Free energy of a lattice gas with plaquette interactions

Each site of the infinite square lattice is empty (0) or occupied (1). Every 2×2 block has Boltzmann weight 2 with no particle; 1 with one particle, just an adjacent pair, three particles or four particles; and is otherwise forbidden. Bound κ = lim Z^(1/N), where Z sums these weights on a rectangle of N sites with free boundaries. The free energy per site is −kT ln κ.

Bounds are rounded outwards (lower ones down, upper ones up). Gaps and percentages come from the printed numbers.

Let λₙ and μₙ be the growth factors of Z per row on an open strip and on a cylinder, with rows of n sites. Building Z column by column instead uses a matrix S that is symmetric, because the weights are mirror symmetric. Rayleigh's principle for S, with half of a strip as trial vector, gives κ^(n−m) ≥ λₙ/λₘ for odd m < n, and tr Sⁿ gives κⁿ ≤ μₙ for even n (Calkin–Wilf).

Each growth factor is the top eigenvalue of a transfer matrix T. Rows equivalent under spatial symmetry form one class. Entry (i, j) sums the weights of all rows of class j that can follow one of class i. Rows that are forbidden, or that nothing can follow, are left out.

Strip of 1, on 0, 1: T = [1 1; 1 1], so λ₁ = 2.
Strip of 2, on 00, 01, 11: T = [2 2 1; 1 1 1; 1 2 1] has the characteristic factor x³ − 4x² + 1, so λ₂ ≈ 3.9354.
Cylinder of 2, joined both ways round, on 00, 01, 11: T = [4 2 1; 1 1 1; 1 2 1] has the characteristic factor x³ − 6x² + 4x + 3, so μ₂ ≈ 5.1004.
Strip of 3, on 000, 001, 010, 011, 101, 111: T = [4 4 1 2 1 1; 2 3 0 1 1 1; 1 0 1 2 0 1; 1 1 1 2 0 1; 1 2 0 0 1 1; 1 2 1 2 1 1] maps (16, 10, 5, 6, 6, 8) to (135, 82, 41, 51, 50, 67), so 82/10 ≤ λ₃ ≤ 51/6. Numerically, λ₃ ≈ 8.3524.
Cylinder of 3, on 000, 001, 011, 111: T = [8 6 3 1; 2 2 2 1; 1 2 1 1; 1 3 3 1] maps (46, 14, 9, 12) to (491, 150, 95, 127), so 95/9 ≤ μ₃ ≤ 150/14. Numerically, μ₃ ≈ 10.668.
Strip of 4, on 0000, 0001, 0010, 0011, 0101, 0110, 0111, 1001, 1011, 1111: T = [8 8 4 4 2 1 2 2 2 1; 4 6 1 3 1 0 1 2 2 1; 2 1 2 2 1 1 2 0 1 1; 2 3 2 2 1 1 2 1 1 1; 1 1 1 1 1 0 1 0 1 1; 1 0 2 2 0 1 2 0 0 1; 1 1 2 2 1 1 2 0 1 1; 2 4 0 2 0 0 0 2 2 1; 1 2 1 1 1 0 1 1 1 1; 1 2 2 2 2 1 2 1 2 1] maps (16, 10, 5, 6, 3, 3, 4, 6, 4, 5) to (294, 179, 87, 113, 53, 54, 71, 109, 69, 94), so 69/4 ≤ λ₄ ≤ 113/6. Numerically, λ₄ ≈ 18.139.
Cylinder of 4, on 0000, 0001, 0011, 0101, 0111, 1111: T = [16 16 8 2 4 1; 4 5 4 1 3 1; 2 4 4 0 2 1; 1 2 0 1 2 1; 1 3 2 1 2 1; 1 4 4 2 4 1] maps (44, 13, 8, 4, 5, 7) to (1011, 299, 189, 91, 120, 163), so 91/4 ≤ μ₄ ≤ 120/5. Numerically, μ₄ ≈ 23.076.
Cylinder of 6, on 000000, 000001, 000011, 000101, 000111, 001001, 001011, 001111, 010101, 010111, 011011, 011111, 111111: T = [64 96 48 24 24 12 24 12 2 6 3 6 1; 16 28 20 9 13 4 12 8 1 4 2 5 1; 8 20 17 4 12 4 8 8 0 2 1 4 1; 4 9 4 6 6 0 4 4 1 3 1 4 1; 4 13 12 6 10 1 6 6 1 3 1 4 1; 4 8 8 0 2 4 8 4 0 2 2 4 1; 2 6 4 2 3 2 5 4 0 1 1 3 1; 2 8 8 4 6 2 8 5 0 2 2 4 1; 1 3 0 3 3 0 0 0 1 3 0 3 1; 1 4 2 3 3 1 2 2 1 3 0 3 1; 1 4 2 2 2 2 4 4 0 0 1 2 1; 1 5 4 4 4 2 6 4 1 3 1 4 1; 1 6 6 6 6 3 12 6 2 6 3 6 1], so μ₆ ≈ 110.18.

Each eigenvalue lies between a Rayleigh quotient and the largest ratio (Tv)ᵢ/vᵢ of a positive vector (Collatz–Wielandt), and what follows uses those enclosures unrounded, or the exact values. The table skips some odd n, takes the best m, and gives the least gap so far in ln κ over the estimated entropy, Δ ≈ 0.352 per site.
n | m | κ ≥ | κ ≤ | gap/Δ | time
2 | 1 | 1.9677 | 2.2585 | 39% | <0.01 s
3 | 1 | 2.0435 | – | 28% | <0.01 s
4 | 3 | 2.1716 | 2.1918 | 2.6% | <0.01 s
5 | 3 | 2.1783 | – | 1.8% | <0.01 s
6 | 5 | 2.1883 | 2.1896 | 0.17% | <0.01 s
8 | 7 | 2.189376 | 2.189443 | 0.0087% | <0.01 s
10 | 9 | 2.1894341 | 2.1894379 | 0.00049% | <0.01 s
12 | 11 | 2.18943740 | 2.18943763 | 3.0×10⁻⁵% | 0.03 s
14 | 13 | 2.189437599 | 2.189437612 | 1.7×10⁻⁶% | 0.1 s

In ln κ, the row n = 4 lies 2.3% of Δ below the best lower bound and 0.31% above the best upper one, whereas the naive λ₄^(1/4) = 2.064 lies 17% below the lower.

Altogether 0.7836447067 ≤ ln κ ≤ 0.7836447127. Averaging each interaction independently, like Pauling, gives κ ≈ 2 × 15/16 = 1.8750, whose logarithm lies 44% of Δ below the lower bound.